From DQ towards DQG, one inequality at a time: FSiO, (5e, 4o)

The model geometry is Cs, with these bond lengths in Å: Si–O 1.54; Si–F 1.62. Angle: F–Si–O 126°. H is the Coulomb Hamiltonian of 5 electrons in the 4 natural orbitals of a ²A′ CASSCF/cc-pVDZ solution, with 13 inner orbitals (11 a′, 2 a″) kept full. This finite model is defined by its integrals in double precision, and its lower bounds say nothing about the continuum.

Orbitals (Cs labels; main atomic weights):
1 (a′): σ(Si–O); O 2p 68%, Si 3s 19%
2 (a″): π(Si–O); O 2p 78%, Si 3p 21%
3 (a′): σ*(Si–O, Si–F); Si 3s 43%, Si 3p 27%
4 (a″): π*(Si–O); Si 3p 68%, O 2p 22%

The determinant Φ with occupations |2210⟩ and unpaired spins up lies at −463.2249 hartree. E is H's lowest doublet eigenvalue, in millihartree (mEh) from there, and −E will be called the correlation energy. Starting from the DQ lower bound, how much does each short violated inequality of type G buy?

Energy bounds are rounded outwards (lower ones down, upper ones up). The gaps and percentages that follow come from the printed numbers.

⟨H⟩ is linear in the one- and two-electron density matrices (the moments), so its minimum under conditions that every state obeys is a lower bound, here certified in interval arithmetic. The minimizing moments are called the optimum. With annihilators a, occupations n = a†a and their total N, ⟨B†B⟩ ≥ 0 for any linear combination B of monomials aa (D), a†a† (Q) or a†a (G). With S_z = S = 1/2, the sum rules are ⟨X(N↑ − 3)⟩ = ⟨X(N↓ − 2)⟩ = ⟨XS₊⟩ = 0 for X = 1 or a†a.

Full CI (10 ²A′ functions) gives a state Ψ with the leading weights |2210⟩ 0.947, |1121⟩ 0.023, |2012⟩ 0.022, |2111⟩ 0.0037, |1022⟩ 0.0024, |0212⟩ 0.0011 and occupations 1.971, 1.925, 1.025, 0.079. Ψ proves E ≤ −43.781 and is numerically exact, so a lower bound's gap to that is its own slack. DQ gives E ≥ −89.2, a gap of 104% of the correlation energy, and DQG gives E ≥ −44.218 (1.0%, in 0.05 s). Each step below finds a few monomials that expose a violation in the last optimum, imposes the condition on all their combinations (a small block of its matrix), and minimizes again. Progress is given as a share of the way from DQ to DQG. Moments are uncertified, and those of the DQ optimum include the occupations 1.912, 1.855, 1.086, 0.148.

Step 1. The optimum violates G on orbitals 1 [σ(Si–O)], 2 [π(Si–O)], 3 [σ*(Si–O, Si–F)] and 4 [π*(Si–O)]. Take B₁ = a†₄↑a₂↑, B₂ = a†₃↓a₁↓ and B₃ = a†₂↓a₄↓.
rounded mean of | Ψ | DQ
B₁†B₁ = n₂↑(1−n₄↑) = n₂↑ − n₂↑n₄↑ | 0.955 | 0.926
B₂†B₂ = n₁↓(1−n₃↓) = n₁↓ − n₁↓n₃↓ | 0.970 | 0.913
B₃†B₃ = (1−n₂↓)n₄↓ = n₄↓ − n₂↓n₄↓ | 0.032 | 0.074
B₁†B₂ = a†₂↑a₄↑a†₃↓a₁↓ = −a†₂↑a†₃↓a₄↑a₁↓ | −0.013 | −0.006
B₁†B₃ = a†₂↑a₄↑a†₂↓a₄↓ = a†₂↑a†₂↓a₄↓a₄↑ | −0.143 | −0.255
B₂†B₃ = a†₁↓a₃↓a†₂↓a₄↓ = a†₁↓a†₂↓a₄↓a₃↓ | 0.081 | 0.253
For B = B₁ − B₂ + 3B₃, the last column gives ⟨B†B⟩ = 0.926 + 0.913 + 9×0.074 + 2×0.006 − 6×0.255 − 6×0.253 = −0.531, against 0.895 in Ψ. Then E ≥ −75.7, up by 13.5, and 30% of the way.

Step 2. The optimum violates G on orbitals 1 [σ(Si–O)], 2 [π(Si–O)], 3 [σ*(Si–O, Si–F)] and 4 [π*(Si–O)]. Take B₁ = a†₄↑a₂↑, B₂ = a†₁↓a₃↓ and B₃ = a†₂↓a₄↓.
rounded mean of | Ψ | after step 1
B₁†B₁ = n₂↑(1−n₄↑) = n₂↑ − n₂↑n₄↑ | 0.955 | 0.923
B₂†B₂ = (1−n₁↓)n₃↓ = n₃↓ − n₁↓n₃↓ | 0.024 | 0.084
B₃†B₃ = (1−n₂↓)n₄↓ = n₄↓ − n₂↓n₄↓ | 0.032 | 0.076
B₁†B₂ = a†₂↑a₄↑a†₁↓a₃↓ = a†₁↓a†₂↑a₄↑a₃↓ | 0.118 | 0.241
B₁†B₃ = a†₂↑a₄↑a†₂↓a₄↓ = a†₂↑a†₂↓a₄↓a₄↑ | −0.143 | −0.211
B₂†B₃ = a†₃↓a₁↓a†₂↓a₄↓ = −a†₂↓a†₃↓a₄↓a₁↓ | −0.018 | 0.039
For B = B₁ − 2B₂ + 2B₃, the last column gives ⟨B†B⟩ = 0.923 + 4×0.084 + 4×0.076 − 4×0.241 − 4×0.211 − 8×0.039 = −0.557, against 0.279 in Ψ. Then E ≥ −71.9, up by 3.8, and 38% of the way.

Step 3. The optimum violates G on orbitals 1 [σ(Si–O)], 2 [π(Si–O)], 3 [σ*(Si–O, Si–F)] and 4 [π*(Si–O)]. Take B₁ = a†₄↓a₂↓, B₂ = a†₃↓a₁↓ and B₃ = a†₂↑a₄↑.
rounded mean of | Ψ | after step 2
B₁†B₁ = n₂↓(1−n₄↓) = n₂↓ − n₂↓n₄↓ | 0.963 | 0.926
B₂†B₂ = n₁↓(1−n₃↓) = n₁↓ − n₁↓n₃↓ | 0.970 | 0.915
B₃†B₃ = (1−n₂↑)n₄↑ = n₄↑ − n₂↑n₄↑ | 0.040 | 0.050
B₁†B₂ = a†₂↓a₄↓a†₃↓a₁↓ = −a†₂↓a†₃↓a₄↓a₁↓ | −0.018 | −0.009
B₁†B₃ = a†₂↓a₄↓a†₂↑a₄↑ = a†₂↑a†₂↓a₄↓a₄↑ | −0.143 | −0.181
B₂†B₃ = a†₁↓a₃↓a†₂↑a₄↑ = a†₁↓a†₂↑a₄↑a₃↓ | 0.118 | 0.224
For B = B₁ − B₂ + 4B₃, the last column gives ⟨B†B⟩ = 0.926 + 0.915 + 16×0.050 + 2×0.009 − 8×0.181 − 8×0.224 = −0.581, against 0.521 in Ψ. Then E ≥ −64.9, up by 7.0, and 54% of the way.

Step 4. The optimum violates G on orbitals 1 [σ(Si–O)], 2 [π(Si–O)], 3 [σ*(Si–O, Si–F)] and 4 [π*(Si–O)]. Take B₁ = a†₄↑a₁↓ and B₂ = a†₂↑a₃↓.
rounded mean of | Ψ | after step 3
B₁†B₁ = n₁↓(1−n₄↑) = n₁↓ − n₁↓n₄↑ | 0.947 | 0.876
B₂†B₂ = (1−n₂↑)n₃↓ = n₃↓ − n₂↑n₃↓ | 0.017 | 0.004
B₁†B₂ = a†₁↓a₄↑a†₂↑a₃↓ = −a†₁↓a†₂↑a₄↑a₃↓ | −0.118 | −0.171
In the last column the cross term's size exceeds the Cauchy–Schwarz limit √(0.876×0.004) = 0.059. For B = B₁ + 4B₂, ⟨B†B⟩ = 0.876 + 16×0.004 − 8×0.171 = −0.428, against 0.275 in Ψ. Then E ≥ −62.8, up by 2.1, and 59% of the way.

Step 5. The optimum violates G on orbitals 2 [π(Si–O)], 3 [σ*(Si–O, Si–F)] and 4 [π*(Si–O)]. Take B₁ = a†₂↑a₃↓ and B₂ = a†₄↑a₃↓.
rounded mean of | Ψ | after step 4
B₁†B₁ = (1−n₂↑)n₃↓ = n₃↓ − n₂↑n₃↓ | 0.017 | 0.029
B₂†B₂ = n₃↓(1−n₄↑) = n₃↓ − n₃↓n₄↑ | 0.007 | 0.019
B₁†B₂ = −n₃↓a†₄↑a₂↑ | −0.006 | −0.035
In the last column the cross term's size exceeds the Cauchy–Schwarz limit √(0.029×0.019) = 0.023. For B = B₁ + B₂, ⟨B†B⟩ = 0.029 + 0.019 − 2×0.035 = −0.022, against 0.012 in Ψ. Then E ≥ −62.5, up by 0.3, and 59% of the way.

Step 6. The optimum violates G on orbitals 1 [σ(Si–O)], 3 [σ*(Si–O, Si–F)] and 4 [π*(Si–O)]. Take B₁ = a†₄↓a₃↓ and B₂ = a†₁↑a₄↑.
rounded mean of | Ψ | after step 5
B₁†B₁ = n₃↓(1−n₄↓) = n₃↓ − n₃↓n₄↓ | 0.018 | 0.023
B₂†B₂ = (1−n₁↑)n₄↑ = n₄↑ − n₁↑n₄↑ | 0.002 | 0.009
B₁†B₂ = a†₃↓a₄↓a†₁↑a₄↑ = a†₁↑a†₃↓a₄↓a₄↑ | 0.000 | −0.026
In the last column the cross term's size exceeds the Cauchy–Schwarz limit √(0.023×0.009) = 0.014. For B = B₁ + B₂, ⟨B†B⟩ = 0.023 + 0.009 − 2×0.026 = −0.020, against 0.020 in Ψ. Then E ≥ −62.4, up by 0.1, and 60% of the way.

Step 7. The optimum violates G on orbitals 3 [σ*(Si–O, Si–F)] and 4 [π*(Si–O)]. Take B₁ = a†₄↑a₃↓ and B₂ = a†₃↑a₄↓.
rounded mean of | Ψ | after step 6
B₁†B₁ = n₃↓(1−n₄↑) = n₃↓ − n₃↓n₄↑ | 0.007 | 0.027
B₂†B₂ = (1−n₃↑)n₄↓ = n₄↓ − n₃↑n₄↓ | 0.001 | 0.013
B₁†B₂ = a†₃↓a₄↑a†₃↑a₄↓ = −a†₃↑a†₃↓a₄↓a₄↑ | 0.000 | 0.036
In the last column the cross term's size exceeds the Cauchy–Schwarz limit √(0.027×0.013) = 0.019. For B = B₁ − B₂, ⟨B†B⟩ = 0.027 + 0.013 − 2×0.036 = −0.032, against 0.008 in Ψ. Then E ≥ −62.2, up by 0.2, and 60% of the way.

Step 8. The optimum violates G on orbitals 1 [σ(Si–O)], 2 [π(Si–O)], 3 [σ*(Si–O, Si–F)] and 4 [π*(Si–O)]. Take B₁ = a†₄↓a₂↓, B₂ = a†₁↓a₃↓ and B₃ = a†₂↑a₄↑.
rounded mean of | Ψ | after step 7
B₁†B₁ = n₂↓(1−n₄↓) = n₂↓ − n₂↓n₄↓ | 0.963 | 0.927
B₂†B₂ = (1−n₁↓)n₃↓ = n₃↓ − n₁↓n₃↓ | 0.024 | 0.063
B₃†B₃ = (1−n₂↑)n₄↑ = n₄↑ − n₂↑n₄↑ | 0.040 | 0.056
B₁†B₂ = a†₂↓a₄↓a†₁↓a₃↓ = a†₁↓a†₂↓a₄↓a₃↓ | 0.081 | 0.176
B₁†B₃ = a†₂↓a₄↓a†₂↑a₄↑ = a†₂↑a†₂↓a₄↓a₄↑ | −0.143 | −0.169
B₂†B₃ = a†₃↓a₁↓a†₂↑a₄↑ = −a†₂↑a†₃↓a₄↑a₁↓ | −0.013 | 0.011
For B = B₁ − 3B₂ + 3B₃, the last column gives ⟨B†B⟩ = 0.927 + 9×0.063 + 9×0.056 − 6×0.176 − 6×0.169 − 18×0.011 = −0.270, against 0.429 in Ψ. Then E ≥ −62.0, up by 0.2, and 60% of the way.

Step 9. The optimum violates G on orbitals 1 [σ(Si–O)], 3 [σ*(Si–O, Si–F)] and 4 [π*(Si–O)]. Take B₁ = a†₁↑a₃↓ and B₂ = a†₄↑a₄↓.
rounded mean of | Ψ | after step 8
B₁†B₁ = (1−n₁↑)n₃↓ = n₃↓ − n₁↑n₃↓ | 0.001 | 0.002
B₂†B₂ = (1−n₄↑)n₄↓ = n₄↓ − n₄↑n₄↓ | 0.008 | 0.001
B₁†B₂ = a†₃↓a₁↑a†₄↑a₄↓ = a†₃↓a†₄↑a₄↓a₁↑ | −0.001 | 0.006
In the last column the cross term's size exceeds the Cauchy–Schwarz limit √(0.002×0.001) = 0.001. For B = B₁ − B₂, ⟨B†B⟩ = 0.002 + 0.001 − 2×0.006 = −0.009, against 0.011 in Ψ. Then E ≥ −61.9, up by 0.1, and 61% of the way.

Step 10. The optimum violates G on orbitals 1 [σ(Si–O)], 2 [π(Si–O)], 3 [σ*(Si–O, Si–F)] and 4 [π*(Si–O)]. Take B₁ = a†₄↓a₁↓, B₂ = a†₂↓a₃↓ and B₃ = a†₁↑a₄↑.
rounded mean of | Ψ | after step 9
B₁†B₁ = n₁↓(1−n₄↓) = n₁↓ − n₁↓n₄↓ | 0.952 | 0.909
B₂†B₂ = (1−n₂↓)n₃↓ = n₃↓ − n₂↓n₃↓ | 0.013 | 0.042
B₃†B₃ = (1−n₁↑)n₄↑ = n₄↑ − n₁↑n₄↑ | 0.002 | 0.010
B₁†B₂ = a†₁↓a₄↓a†₂↓a₃↓ = −a†₁↓a†₂↓a₄↓a₃↓ | −0.081 | −0.172
B₁†B₃ = a†₁↓a₄↓a†₁↑a₄↑ = a†₁↑a†₁↓a₄↓a₄↑ | −0.032 | −0.066
B₂†B₃ = a†₃↓a₂↓a†₁↑a₄↑ = −a†₁↑a†₃↓a₄↑a₂↓ | 0.003 | −0.005
For B = B₁ + 3B₂ + 3B₃, the last column gives ⟨B†B⟩ = 0.909 + 9×0.042 + 9×0.010 − 6×0.172 − 6×0.066 − 18×0.005 = −0.141, against 0.463 in Ψ. Then E ≥ −61.8, up by 0.1, and 61% of the way.

Some later steps, taken in the same way:
step | type | the block's lowest eigenvalue | E ≥ | of the way | gap over −E
15 | G | −0.0080 | −60.7 | 63% | 39%
20 | G | −0.0052 | −60.2 | 64% | 38%
30 | G | −0.00036 | −59.7 | 66% | 36%
36 | G | −0.000024 | −59.7 | 66% | 36%

At step 10, withdrawing the block of step 1, 2, 3, 4, 5, 6, 7, 8, 9 or 10 would cost 7.4, 1.2, 7.9, 1.6, 0.7, 0.1, 0.3, 0.3, 0.1 or 0.1 mEh. After step 36 the search finds nothing more to add. After step 36, the whole matrix still has an eigenvalue of −0.071 in G.